Three-index conditions on a few orbitals: cis-difluorodiazene (FNNF) with N1–N2 at 1.5 Å, (10e, 9o)

The model geometry is planar C2v, with these bond lengths in Å: N1–F1, N2–F2 1.36; N1–N2 1.21. Angle: F1–N1–N2 115°. Dihedral: F1–N1–N2–F2 0°. From there N1–N2 is set to 1.5 Å, the pieces moving rigidly. H is the Coulomb Hamiltonian of 10 electrons in the 9 natural orbitals of a ¹A₁ CASSCF/cc-pVDZ solution, with 11 inner orbitals (5 a₁, 1 a₂, 1 b₁, 4 b₂) kept full. This finite model is defined by its integrals in double precision, and its lower bounds say nothing about the continuum.

Orbitals (C2v labels; main atomic weights):
1 (b₂): mainly s; N 2s 76%, N 2p 17%
2 (a₁): σ(N–F); F 2p 57%, N 2p 42%
3 (b₂): σ(N–F); F 2p 65%, N 2p 34%
4 (a₁): σ(N1–N2); N 2p 94%
5 (b₁): π(N1–N2); N 2p 98%
6 (a₂): π*(N1–N2); N 2p 95%
7 (b₂): σ*(N1–N2); N 2p 68%, N 2s 20%
8 (a₁): σ*(N–F); N 2p 46%, F 2p 35%
9 (b₂): σ*(N–F, N–N); N 2p 71%, F 2p 21%

The determinant Φ with occupations |222220000⟩ lies at −307.4944 hartree. E is H's lowest singlet eigenvalue, in millihartree (mEh) from there, and −E will be called the correlation energy. On which orbitals must T1 and T2′ be imposed to mend the DQG lower bound?

Energy bounds are rounded outwards (lower ones down, upper ones up). The gaps and percentages that follow come from the printed numbers.

⟨H⟩ is linear in the one- and two-electron density matrices (the moments), so its minimum under conditions that every state obeys is a lower bound, here certified in interval arithmetic. The minimizing moments are called the optimum. With annihilators a, occupations n = a†a and their total N, ⟨B†B⟩ ≥ 0 for any linear combination B of monomials aa (D), a†a† (Q) or a†a (G). For aaa (T1) or a†aa (T2), the three-electron terms cancel in ⟨B†B + BB†⟩ ≥ 0. T2′ is ⟨B†B + CC†⟩ ≥ 0, where C is of type a†aa and B adds single annihilators to it. The moments are spin-invariant, and obey the sum rules ⟨X(N − 10)⟩ = ⟨XS_z⟩ = 0 for X = 1 or a†a.

Full CI (1,402 ¹A₁ functions) gives a state Ψ with the leading weights |222220000⟩ 0.836, |222202000⟩ 0.070, |222111100⟩ 0.020, |211220011⟩ 0.012, |222020200⟩ 0.0099, |220220020⟩ 0.0058 and occupations 1.988, 1.956, 1.954, 1.938, 1.815, 0.190, 0.069, 0.051, 0.039. Ψ proves E ≤ −227.014 and is numerically exact, so a lower bound's gap to that is its own slack. DQG gives E ≥ −252.9 in 0.4 s, a gap of 25.886 mEh, or 11% of the correlation energy.

Restricted to k orbitals, T1 and T2′ are matrices with one row for each operator, or k(2k² − k + 1) spin-adapted rows. The DQG optimum, with (uncertified) occupations 1.973, 1.951, 1.945, 1.928, 1.797, 0.223, 0.079, 0.056, 0.048, violates them by over 10⁻⁵ on 6 of the 36 pairs, 51 of the 84 triples and 120 of the 126 quadruples of orbitals. An eigenvalue is the least value of a condition's mean square over B with coefficients of norm 1. Each line below adds the conditions on one of the most violated sets to DQG, or on all sets of a size at once, as separate matrices.
orbitals | rows | lowest eigenvalue | E ≥ | DQG gap closed
{4,6} | 14 | −0.0089 | −252.7 | 0.8%
{1,5} | 14 | −0.0019 | −252.5 | 1.5%
{3,4,6} | 48 | −0.011 | −252.7 | 0.8%
{2,4,6} | 48 | −0.0098 | −252.7 | 0.8%
{4,6,8} | 48 | −0.0096 | −252.7 | 0.8%
{1,5,6,8} | 116 | −0.013 | −251.8 | 4.2%
{3,4,6,8} | 116 | −0.011 | −252.7 | 0.8%
{3,4,5,6} | 116 | −0.011 | −252.6 | 1.2%
{2,4,6,8} | 116 | −0.011 | −252.7 | 0.8%
all pairs | 504 | – | −252.4 | 1.9%
all triples | 4032 | – | −251.8 | 4.2%

Now grow the best of those quadruples, 1 [mainly s], 5 [π(N1–N2)], 6 [π*(N1–N2)] and 8 [σ*(N–F)], by adding each time the orbital that exposes the lowest eigenvalue. The DQG optimum violates T1 on the set. Take B₁ = a₆↓a₆↑a₁↑, B₂ = a₈↑a₆↓a₅↑ and B₃ = a₈↓a₆↑a₅↑ (braces are anticommutators).
rounded mean of | Ψ | DQG
{B₁†, B₁} = n₁↑n₆↑n₆↓ + (1−n₁↑)(1−n₆↑)(1−n₆↓) = 1 − n₁↑ − n₆↑ − n₆↓ + n₁↑n₆↑ + n₁↑n₆↓ + n₆↑n₆↓ | 0.0795 | 0.0903
{B₂†, B₂} = n₅↑n₆↓n₈↑ + (1−n₅↑)(1−n₆↓)(1−n₈↑) | 0.0126 | 0.0102
{B₃†, B₃} = n₅↑n₆↑n₈↓ + (1−n₅↑)(1−n₆↑)(1−n₈↓) | 0.0040 | 0.0037
{B₁†, B₂} = −[n₆↓ + (1−n₆↓)]a†₁↑a†₆↑a₈↑a₅↑ = −a†₁↑a†₆↑a₈↑a₅↑ | 0.0089 | 0.0155
{B₁†, B₃} = [n₆↑ + (1−n₆↑)]a†₁↑a†₆↓a₈↓a₅↑ = a†₁↑a†₆↓a₈↓a₅↑ | −0.0061 | −0.0148
{B₂†, B₃} = [n₅↑ + (1−n₅↑)]a†₆↓a†₈↑a₈↓a₆↑ = a†₆↓a†₈↑a₈↓a₆↑ | −0.0013 | 0.0026
For B = B₁ − 2B₂ + 3B₃, the last column gives ⟨B†B + BB†⟩ = 0.0903 + 4×0.0102 + 9×0.0037 − 4×0.0155 − 6×0.0148 − 12×0.0026 = −0.0176, against 0.1093 in Ψ.
The DQG optimum violates T2′ on the set. For B = a†₁↓a₅↑a₁↑, {B†, B} = n₁↑(1−n₁↓)n₅↑ + (1−n₁↑)n₁↓(1−n₅↑) = n₁↓ − n₁↑n₁↓ + n₁↑n₅↑ − n₁↓n₅↑ has the mean 0.0010 in Ψ, but −0.0019 in that optimum. With 116 rows on {1,5,6,8} (0.4 s), E ≥ −251.8: 4.2% of the DQG gap is closed.

Adding orbital 2, 3, 4, 7 or 9 would expose an eigenvalue of −0.0019, −0.0092, −0.010, −0.0073 or −0.0045, so 4 [σ(N1–N2)] is next. The previous optimum violates T1 on the enlarged set. Take B₁ = a₅↑a₁↓a₁↑, B₂ = a₅↑a₄↓a₄↑, B₃ = a₈↓a₈↑a₅↑ and B₄ = a₆↓a₆↑a₅↑.
rounded mean of | Ψ | optimum
{B₁†, B₁} = n₁↑n₁↓n₅↑ + (1−n₁↑)(1−n₁↓)(1−n₅↑) = 1 − n₁↑ − n₁↓ − n₅↑ + n₁↑n₁↓ + n₁↑n₅↑ + n₁↓n₅↑ | 0.901202 | 0.889602
{B₂†, B₂} = n₄↑n₄↓n₅↑ + (1−n₄↑)(1−n₄↓)(1−n₅↑) | 0.882330 | 0.871014
{B₃†, B₃} = n₅↑n₈↑n₈↓ + (1−n₅↑)(1−n₈↑)(1−n₈↓) | 0.099758 | 0.107831
{B₄†, B₄} = n₅↑n₆↑n₆↓ + (1−n₅↑)(1−n₆↑)(1−n₆↓) | 0.003615 | 0.006325
{B₁†, B₂} = [n₅↑ + (1−n₅↑)]a†₁↑a†₁↓a₄↓a₄↑ = a†₁↑a†₁↓a₄↓a₄↑ | 0.003810 | 0.005530
{B₁†, B₃} = [n₅↑ + (1−n₅↑)]a†₁↑a†₁↓a₈↓a₈↑ = a†₁↑a†₁↓a₈↓a₈↑ | −0.013079 | −0.021027
{B₁†, B₄} = [n₅↑ + (1−n₅↑)]a†₁↑a†₁↓a₆↓a₆↑ = a†₁↑a†₁↓a₆↓a₆↑ | −0.048921 | −0.070833
{B₂†, B₃} = [n₅↑ + (1−n₅↑)]a†₄↑a†₄↓a₈↓a₈↑ = a†₄↑a†₄↓a₈↓a₈↑ | −0.011389 | −0.033055
{B₂†, B₄} = [n₅↑ + (1−n₅↑)]a†₄↑a†₄↓a₆↓a₆↑ = a†₄↑a†₄↓a₆↓a₆↑ | −0.014087 | 0.015649
{B₃†, B₄} = [n₅↑ + (1−n₅↑)]a†₈↑a†₈↓a₆↓a₆↑ = a†₈↑a†₈↓a₆↓a₆↑ | 0.003202 | 0.007694
For B = 4B₁ − B₂ − 3B₃ + 49B₄, the last column gives ⟨B†B + BB†⟩ = 16×0.889602 + 0.871014 + 9×0.107831 + 2401×0.006325 − 8×0.005530 + 24×0.021027 − 392×0.070833 − 6×0.033055 − 98×0.015649 − 294×0.007694 = −0.038646, against 6.356187 in Ψ.
The previous optimum violates T2′ on the enlarged set. Take B₁ = a†₄↑a₆↑a₅↑ and B₂ = a†₄↓a₆↓a₅↑.
rounded mean of | Ψ | optimum
{B₁†, B₁} = (1−n₄↑)n₅↑n₆↑ + n₄↑(1−n₅↑)(1−n₆↑) = n₄↑ − n₄↑n₅↑ − n₄↑n₆↑ + n₅↑n₆↑ | 0.006 | 0.005
{B₂†, B₂} = (1−n₄↓)n₅↑n₆↓ + n₄↓(1−n₅↑)(1−n₆↓) | 0.006 | 0.001
{B₁†, B₂} = −[n₅↑ + (1−n₅↑)]a†₄↓a†₆↑a₆↓a₄↑ = −a†₄↓a†₆↑a₆↓a₄↑ | −0.004 | −0.008
In the last column the cross term's size exceeds the Cauchy–Schwarz limit √(0.005×0.001) = 0.002. For B = B₁ + B₂, ⟨B†B + BB†⟩ = 0.005 + 0.001 − 2×0.008 = −0.010, against 0.004 in Ψ. With 230 rows on {1,4,5,6,8} (0.5 s), E ≥ −251.3: 6.2% of the DQG gap is closed.

Adding orbital 2, 3, 7 or 9 would expose an eigenvalue of −0.0057, −0.0094, −0.011 or −0.0062, so 7 [σ*(N1–N2)] is next. The previous optimum violates T1 on the enlarged set. Take B₁ = a₆↑a₅↑a₁↓, B₂ = a₇↓a₆↑a₅↑ and B₃ = a₇↑a₆↑a₅↓.
rounded mean of | Ψ | optimum
{B₁†, B₁} = n₁↓n₅↑n₆↑ + (1−n₁↓)(1−n₅↑)(1−n₆↑) = 1 − n₁↓ − n₅↑ − n₆↑ + n₁↓n₅↑ + n₁↓n₆↑ + n₅↑n₆↑ | 0.0036 | 0.0069
{B₂†, B₂} = n₅↑n₆↑n₇↓ + (1−n₅↑)(1−n₆↑)(1−n₇↓) | 0.0049 | 0.0062
{B₃†, B₃} = n₅↓n₆↑n₇↑ + (1−n₅↓)(1−n₆↑)(1−n₇↑) | 0.0062 | 0.0036
{B₁†, B₂} = [n₅↑n₆↑ − (1−n₅↑)(1−n₆↑)]a†₁↓a₇↓ = −(1 − n₅↑ − n₆↑)a†₁↓a₇↓ | 0.0001 | 0.0025
{B₁†, B₃} = −[n₆↑ + (1−n₆↑)]a†₁↓a†₅↑a₇↑a₅↓ = −a†₁↓a†₅↑a₇↑a₅↓ | 0.0000 | −0.0029
{B₂†, B₃} = [n₆↑ + (1−n₆↑)]a†₅↑a†₇↓a₇↑a₅↓ = a†₅↑a†₇↓a₇↑a₅↓ | 0.0035 | 0.0053
For B = B₁ − B₂ + B₃, the last column gives ⟨B†B + BB†⟩ = 0.0069 + 0.0062 + 0.0036 − 2×0.0025 − 2×0.0029 − 2×0.0053 = −0.0047, against 0.0075 in Ψ.
The previous optimum violates T2′ on the enlarged set. Take B₁ = a†₇↓a₅↑a₄↑, B₂ = a†₄↓a₇↑a₅↑ and B₃ = a†₄↓a₆↑a₄↑.
rounded mean of | Ψ | optimum
{B₁†, B₁} = n₄↑n₅↑(1−n₇↓) + (1−n₄↑)(1−n₅↑)n₇↓ = n₇↓ + n₄↑n₅↑ − n₄↑n₇↓ − n₅↑n₇↓ | 0.8777 | 0.8675
{B₂†, B₂} = (1−n₄↓)n₅↑n₇↑ + n₄↓(1−n₅↑)(1−n₇↑) | 0.0874 | 0.0991
{B₃†, B₃} = n₄↑(1−n₄↓)n₆↑ + (1−n₄↑)n₄↓(1−n₆↑) | 0.0181 | 0.0185
{B₁†, B₂} = [n₅↑ + (1−n₅↑)]a†₄↑a†₄↓a₇↓a₇↑ = a†₄↑a†₄↓a₇↓a₇↑ | −0.1108 | −0.1253
{B₁†, B₃} = [n₄↑ + (1−n₄↑)]a†₄↓a†₅↑a₇↓a₆↑ = a†₄↓a†₅↑a₇↓a₆↑ | 0.0843 | 0.0939
{B₂†, B₃} = [(1−n₄↓) + n₄↓]a†₅↑a†₇↑a₆↑a₄↑ = a†₅↑a†₇↑a₆↑a₄↑ | −0.0334 | −0.0418
For B = B₁ − 4B₂ − 12B₃, the last column gives ⟨B†B + BB†⟩ = 0.8675 + 16×0.0991 + 144×0.0185 + 8×0.1253 − 24×0.0939 − 96×0.0418 = −0.1469, against 0.5393 in Ψ. With 402 rows on {1,4,5,6,7,8} (0.8 s), E ≥ −249.5: 13% of the DQG gap is closed.

Adding orbital 2, 3 or 9 would expose an eigenvalue of −0.0076, −0.010 or −0.0079, so 3 [σ(N–F)] is next. With 644 rows on {1,3,4,5,6,7,8} (1.3 s), E ≥ −247.5: 21% of the DQG gap is closed.

Adding orbital 2 or 9 would expose an eigenvalue of −0.0083 or −0.0093, so 9 [σ*(N–F, N–N)] is next. With 968 rows on {1,3,4,5,6,7,8,9} (3.0 s), E ≥ −241.60: 44% of the DQG gap is closed.

Orbital 2 [σ(N–F)] comes last. With 1,386 rows on {1,2,3,4,5,6,7,8,9} (6.4 s), E ≥ −228.689: 94% of the DQG gap is closed, and 1.675 mEh (0.74% of the correlation energy) is left.

Leaving one orbital out loses part of the full gain, from DQG to T1 and T2′ on all orbitals:
orbital | occupation in Ψ | E ≥ | share of the full gain lost
1 [mainly s] | 1.988 | −240.99 | 51%
2 [σ(N–F)] | 1.956 | −241.60 | 53%
3 [σ(N–F)] | 1.954 | −239.13 | 43%
4 [σ(N1–N2)] | 1.938 | −242.43 | 57%
5 [π(N1–N2)] | 1.815 | −239.00 | 43%
6 [π*(N1–N2)] | 0.190 | −239.00 | 43%
7 [σ*(N1–N2)] | 0.069 | −243.50 | 61%
8 [σ*(N–F)] | 0.051 | −241.49 | 53%
9 [σ*(N–F, N–N)] | 0.039 | −242.31 | 56%